Building the Kantorovich potential of three electrons on 10 sites of a triangular lattice

A finite lattice model has three electrons, at most one per site. Along two unit vectors at 60°, the sites are A (2,0), B (3,0), C (1,1), D (2,1), E (3,1), F (4,1), G (0,2), H (1,2), J (2,2), K (2,3):

    A B
   C D E F
  G H J
       K

The Coulomb pair energy 100/r is rounded to w = 100, 58, 50, 38, 33, 28 at squared distances r² = 1, 3, 4, 7, 9, 13. The mean occupations are ρ = A 0.3, B 0.15, C 0.65, D 0.3, E 0.15, F 0.05, G 0.7, H 0.4, J 0.2, K 0.1. A plan is a mixture of configurations (lists of occupied sites) with these means, and V is the least mean repulsion of any plan. No quantum state with these occupations has less.

The pair energies are
    B   C   D   E   F   G   H   J   K
A 100 100 100  58  38  50  58  50  33
B      58 100 100  58  38  50  58  38
C         100  50  33 100 100  58  38
D             100  50  58 100 100  50
E                 100  38  58 100  58
F                      28  38  58  50
G                         100  50  38
H                             100  58
J                                 100

Given any potential u on the sites, call a configuration's repulsion minus its sum of u its net energy. If c is the lowest of the 120 net energies, averaging gives V ≥ c + Σ u_i ρ_i. Start from the Fermi–Amaldi potential, 2/3 of Σ_{j≠i} w_ij ρ_j, rounded: u = A 128, B 118, C 136, D 155, E 117, F 82, G 109, H 151, J 130, K 91. The lowest is AFH, with c = 134 − 128 − 82 − 151 = −227, so V ≥ −227 + 384.45 = 157.45.

If every lowest configuration has at most k electrons in a set S, but ρ(S) > k, raising u on S by δ gains δ(ρ(S) − k), until a fuller configuration ties. Each step scans many sets for an S with a large gain. It lists the configurations that are lowest, then one that ties with them soonest and its present net energy.
1. S = CGH has ρ = 1.75 but gets 1 from AFH. CFH has 2 there, at 171 − 136 − 82 − 151 = −198, so δ = 29. Now u = (128, 118, 165, 155, 117, 82, 138, 180, 130, 91), c = −256, V ≥ 179.2.
2. S = CDG has ρ = 1.65 but gets at most 1 from AFH, CFH. DFG has 2 there, at 136 − 155 − 82 − 138 = −239, so δ = 17. Now u = (128, 118, 182, 172, 117, 82, 155, 180, 130, 91), c = −273, V ≥ 190.25.
3. S = ACDGH has ρ = 2.35 but gets 2 from CFH, DFG. AGH has 3 there, at 208 − 128 − 155 − 180 = −255, so δ = 18. Now u = (146, 118, 200, 190, 117, 82, 173, 198, 130, 91), c = −309, V ≥ 196.55.
4. S = ACJK has ρ = 1.25 but gets at most 1 from AGH, CFH, DFG. AGJ has 2 there, at 150 − 146 − 173 − 130 = −299, so δ = 10. Now u = (156, 118, 210, 190, 117, 82, 173, 198, 140, 101), c = −319, V ≥ 199.05.
5. S = CG has ρ = 1.35 but gets 1 from AGH, AGJ, CFH. CDG has 2 there, at 258 − 210 − 190 − 173 = −315, so δ = 4. Now u = (156, 118, 214, 190, 117, 82, 177, 198, 140, 101), c = −323, V ≥ 200.45.
6. S = BEK has ρ = 0.4 but gets none from AGH, AGJ, CDG, CFH, CGJ. BCH has 1 there, at 208 − 118 − 214 − 198 = −322, so δ = 1. Now u = (156, 119, 214, 190, 118, 82, 177, 198, 140, 102), c = −323, V ≥ 200.85.
7. S = ACK has ρ = 1.05 but gets 1 from AGH, AGJ, BCH, CDG, CFH, CGJ, DGK. CDK has 2 there, at 188 − 214 − 190 − 102 = −318, so δ = 5. Now u = (161, 119, 219, 190, 118, 82, 177, 198, 140, 107), c = −328, V ≥ 201.1.
8. S = E has ρ = 0.15 but gets none from AGH, AGJ, BCH, CDG, CDK, CFH, CGJ, CHK, DGK. CEH has 1 there, at 208 − 219 − 118 − 198 = −327, so δ = 1. Now u = (161, 119, 219, 190, 119, 82, 177, 198, 140, 107), c = −328, V ≥ 201.25.
9. S = ABCEFGK has ρ = 2.1 but gets 2 from AGH, AGJ, BCH, CDG, CDK, CEH, CFH, CGJ, CHK, DGK. CEG has 3 there, at 188 − 219 − 119 − 177 = −327, so δ = 1. Now u = (162, 120, 220, 190, 120, 83, 178, 198, 140, 108), c = −330, V ≥ 201.35.

The lowest configurations can now be mixed into ρ, and such a plan attains the bound:
probability | configuration | repulsion | sum of u
0.25 | CDG | 100 + 100 + 58 = 258 | 588
0.2 | AGJ | 50 + 50 + 50 = 150 | 480
0.15 | BCH | 58 + 50 + 100 = 208 | 538
0.1 | AGH | 50 + 58 + 100 = 208 | 538
0.1 | CEH | 50 + 100 + 58 = 208 | 538
0.05 | CEG | 50 + 100 + 38 = 188 | 518
0.05 | CFH | 33 + 100 + 38 = 171 | 501
0.05 | CGK | 100 + 38 + 38 = 176 | 506
0.05 | DGK | 58 + 50 + 38 = 146 | 476
Hence V = 0.25·258 + 0.2·150 + 0.15·208 + 0.1·208 + 0.1·208 + 0.05·188 + 0.05·171 + 0.05·176 + 0.05·146 = 201.35, which is 86.95 below the mean field, Σ_{i<j} w_ij ρ_i ρ_j ≈ 288.3. Relative to that 86.95, the gap was 50% initially, 13% after step 2, 1.0% after step 5, 0.29% after step 7 and 0.12% after step 8.

Since c doesn't depend on ρ, the same u is a tangent bound for every other density:
charge moved | tangent bound | exact | an optimal plan
0.05 from K to A | 201.35 + 0.05·54 = 204.05 | 204.05 | 0.25 CDG + 0.2 AGJ + 0.15 AGH + 0.15 BCH + 0.1 CEG + 0.05 CDK + 0.05 CEH + 0.05 CFH
0.1 from D to J | 201.35 − 0.1·50 = 196.35 | 196.35 | 0.2 AGJ + 0.15 BCH + 0.15 CDG + 0.1 AGH + 0.1 CEH + 0.1 CGJ + 0.05 CEG + 0.05 CFH + 0.05 CGK + 0.05 DGK
0.1 from E to D | 201.35 + 0.1·70 = 208.35 | 208.35 | 0.35 CDG + 0.2 AGJ + 0.15 BCH + 0.1 AGH + 0.05 CEH + 0.05 CFH + 0.05 CHK + 0.05 DGK
0.15 from B to F | 201.35 − 0.15·37 = 195.8 | 195.8 | 0.25 CDG + 0.2 AGJ + 0.2 CFH + 0.1 AGH + 0.1 CEH + 0.05 CEG + 0.05 CGK + 0.05 DGK